Ground-state bootstrap of coupled anharmonic modes

On the whole of ℝ⁴, with ħ = 1, H = ½(p_x² + p_y² + p_z² + p_w²) + V and
  V = 0.5x² + 0.5x⁴ − y² + 0.25y⁴ + 0.5z² + 0.25z⁴ + 0.5w² + 0.5w⁴ + 2y²w² − 0.25x²z + 0.5yz.
Bound the ground energy E₀ on both sides.

Bounds, including derived ones, are rounded outwards (lower ones down, upper ones up). Widths and growth factors come from the printed numbers.

The ground state is invariant under w → −w and x → −x. The partial derivatives of V are
  V_x = 2x³ − 0.5xz + x
  V_y = y³ + 4yw² − 2y + 0.5z
  V_z = z³ − 0.25x² + 0.5y + z
  V_w = 4y²w + 2w³ + w
Stationarity, ⟨[H, O]⟩ = 0, gives
  O = xp_x: ⟨p_x²⟩ = 2⟨x⁴⟩ − 0.5⟨x²z⟩ + ⟨x²⟩
  O = yp_y: ⟨p_y²⟩ = ⟨y⁴⟩ + 4⟨y²w²⟩ − 2⟨y²⟩ + 0.5⟨yz⟩
  O = zp_z: ⟨p_z²⟩ = ⟨z⁴⟩ − 0.25⟨x²z⟩ + 0.5⟨yz⟩ + ⟨z²⟩
  O = wp_w: ⟨p_w²⟩ = 4⟨y²w²⟩ + 2⟨w⁴⟩ + ⟨w²⟩
  O = p_y: ⟨y³⟩ + 4⟨yw²⟩ − 2⟨y⟩ + 0.5⟨z⟩ = 0
  O = p_z: ⟨z³⟩ − 0.25⟨x²⟩ + 0.5⟨y⟩ + ⟨z⟩ = 0
So E₀ = ⟨ε⟩, with ε = 1.5x⁴ + 0.75y⁴ + 6y²w² + 0.75z⁴ + 1.5w⁴ − 0.625x²z + x² − 2y² + yz + z² + w².

Every state has ⟨O†O⟩ ≥ 0, and the ground state also has ⟨O†[H, O]⟩ ≥ 0, as O cannot lower its energy. For O = ∂_x + W, with a polynomial W, these are ⟨P⟩ ≥ 0 and ⟨N⟩ ≥ 0, where
  P = xV_x + W² − W_x, N = ½V_xx − 2WV_x + 0.5|∇W|², and likewise in the other variables.

From below:
  O = ∂_x + 1.3x: P₁ = 2x⁴ − 0.5x²z + 2.69x² − 1.3
  O = ∂_y + 0.4y + 0.3z + 0.2x²: P₂ = 0.04x⁴ + y⁴ + 4y²w² + 0.16x²y + 0.12x²z − 1.84y² + 0.74yz + 0.09z² − 0.4
  O = ∂_z + 0.3y + 1.2z − 0.3x²: P₃ = 0.09x⁴ + z⁴ − 0.18x²y − 0.97x²z + 0.09y² + 1.22yz + 2.44z² − 1.2
  O = ∂_w + 2w: P₄ = 4y²w² + 2w⁴ + 5w² − 2
  ε − 0.5P₁ − 0.5P₂ − 0.5P₃ − 0.5P₄ = 0.435x⁴ + 0.25y⁴ + 2y²w² + 0.25z⁴ + 0.5w⁴ + 0.01x²y + 0.05x²z − 0.345x² − 1.125y² + 0.02yz − 0.265z² − 1.5w² + 2.45
This equals 0.98 + 1.34y²w² + Σ vᵀGv, where the positive pivots of G's Gaussian elimination show that it is a sum of squares:
  v = (w², z², yz, y², x², 1), G = [0.5, 0, 0, 0.33, 0, −0.75; 0, 0.25, 0, −0.0023, −0.0266, −0.1325; 0, 0, 0.0046, 0, −0.0136, 0.01; 0.33, −0.0023, 0, 0.25, −0.003215, −0.5625; 0, −0.0266, −0.0136, −0.003215, 0.435, −0.18155; −0.75, −0.1325, 0.01, −0.5625, −0.18155, 1.47], pivots ≈ 0.50, 0.25, 0.0046, 0.032, 0.39, 0.029
  v = (xz, xy, x), G = [0.0532, 0.0136, 0.025; 0.0136, 0.00643, 0.005; 0.025, 0.005, 0.0181], pivots ≈ 0.053, 0.0030, 0.0057
Hence E₀ ≥ 0.98.

From above:
  O = ∂_x + 2x: N₅ = −8x⁴ + 2x²z − x² − 0.25z + 2.5
  O = ∂_y + 1.8y: N₆ = −3.6y⁴ − 14.4y²w² + 8.7y² − 1.8yz + 2w² + 0.62
  O = ∂_z + 1.7z: N₇ = −3.4z⁴ + 0.85x²z − 1.7yz − 1.9z² + 1.945
  O = ∂_w + 2.9w: N₈ = −23.2y²w² − 11.6w⁴ + 2y² − 2.8w² + 4.705
  −ε − 0.28N₅ − 0.22N₆ − 0.34N₇ − 0.18N₈ + 0.02V_z = 0.74x⁴ + 0.042y⁴ + 1.344y²w² + 0.406z⁴ + 0.588w⁴ − 0.224x²z + 0.02z³ − 0.725x² − 0.274y² − 0.026yz − 0.354z² − 0.936w² + 0.01y + 0.09z − 2.3446
This equals −3.13 + 1.07y²w² + vᵀGv:
  v = (w², z², y², x², z, y, 1), G = [0.588, 0, 0.137, 0, 0, 0, −0.468; 0, 0.406, 0, 0, 0.01, 0, −0.2; 0.137, 0, 0.042, 0, 0, 0, −0.141; 0, 0, 0, 0.74, −0.112, 0, −0.3625; 0, 0.01, 0, −0.112, 0.046, −0.013, 0.045; 0, 0, 0, 0, −0.013, 0.008, 0.005; −0.468, −0.2, −0.141, −0.3625, 0.045, 0.005, 0.7854], pivots ≈ 0.59, 0.41, 0.010, 0.74, 0.029, 0.0021, 0.031
Hence E₀ ≤ 3.13.

Give weight 1 to x, y, z and w and weight 2 to each momentum. Both conditions, for all O up to a total weight, and stationarity, for products of two such O, form a semidefinite program in the moments. Its least and greatest ⟨H⟩ bound E₀, and its duals are checked exactly. The width between the bounds is relative to the zero-point energy, E₀ − min V ≈ 3.33.

constraints | free moments | lower | upper | width | seconds
⟨V⟩ with position moments only | 29 | −1.2240 | none | — | 0.04
weight 2, without ⟨O†[H, O]⟩ ≥ 0 | 26 | 1.06 | none | — | 0.06
weight 2 (19 operators) | 40 | 1.06 | 2.98 | 0.58 | 0.09
weight 3 (55 operators) | 140 | 2.084 | 2.30 | 0.065 | 1
weight 4 (140 operators) | 332 | 2.10300 | 2.122 | 0.0057 | 43

Trial states give E₀ ≤ 2.171 (Hartree product) and E₀ ≤ 2.10334 (15 oscillator states a variable). The bootstrap's upper bound passes the first at weight 4.

With constraints left out at weight 3, each bound's distance from the opposite end of the best interval, [2.10300, 2.10334], grows by the factor in brackets:

restriction | lower | upper
no O above weight 2 mixes three variables | 2.084 (×1.0) | 2.30 (×1.0)
⟨O†[H, O]⟩ ≥ 0 only to weight 2, stationarity kept | 1.06 (×54) | 2.98 (×4.5)
no O of weight 3 acts on x | 1.97 (×6.9) | 2.47 (×1.9)
no O of weight 3 acts on z | 2.00 (×5.3) | 2.42 (×1.6)
no O of weight 3 acts on w | 1.66 (×23) | 2.64 (×2.7)

The same constraints bound other means. The further columns are uncertified.

mean of | certified at weight 3 | a loose optimum at weight 2, without ⟨O†[H, O]⟩ ≥ 0 | Hartree product state
y | [−0.6, 0.5] | −0.0040 | −0.054
z | [−0.10, 0.19] | 0.037 | 0.052
x² | [0.298, 0.313] | 0.38 | 0.31
y² | [0.61, 1.13] | 1.88 | 0.71
z² | [0.363, 0.411] | 0.55 | 0.36
w² | [0.200, 0.252] | 0.25 | 0.22
x²z² | [0.109, 0.142] | 0.21 | 0.11
z²w² | [0.076, 0.108] | 0.14 | 0.079
y²w² | [0.113, 0.202] | 0 within 10⁻⁴ | 0.16

The covariance of x² and z² is in [−0.020, 0.034], which leaves its sign open. The variance of z is at least 0.326, so the dipole sum rule makes its polarizability at least 4 × 0.326² ≥ 0.425. The harmonic approximation min V + ½Σω, with min V ≈ −1.224 and ω ≈ 1.13, 1.36, 2.16, 3.12, gives 2.661, which is provably too high.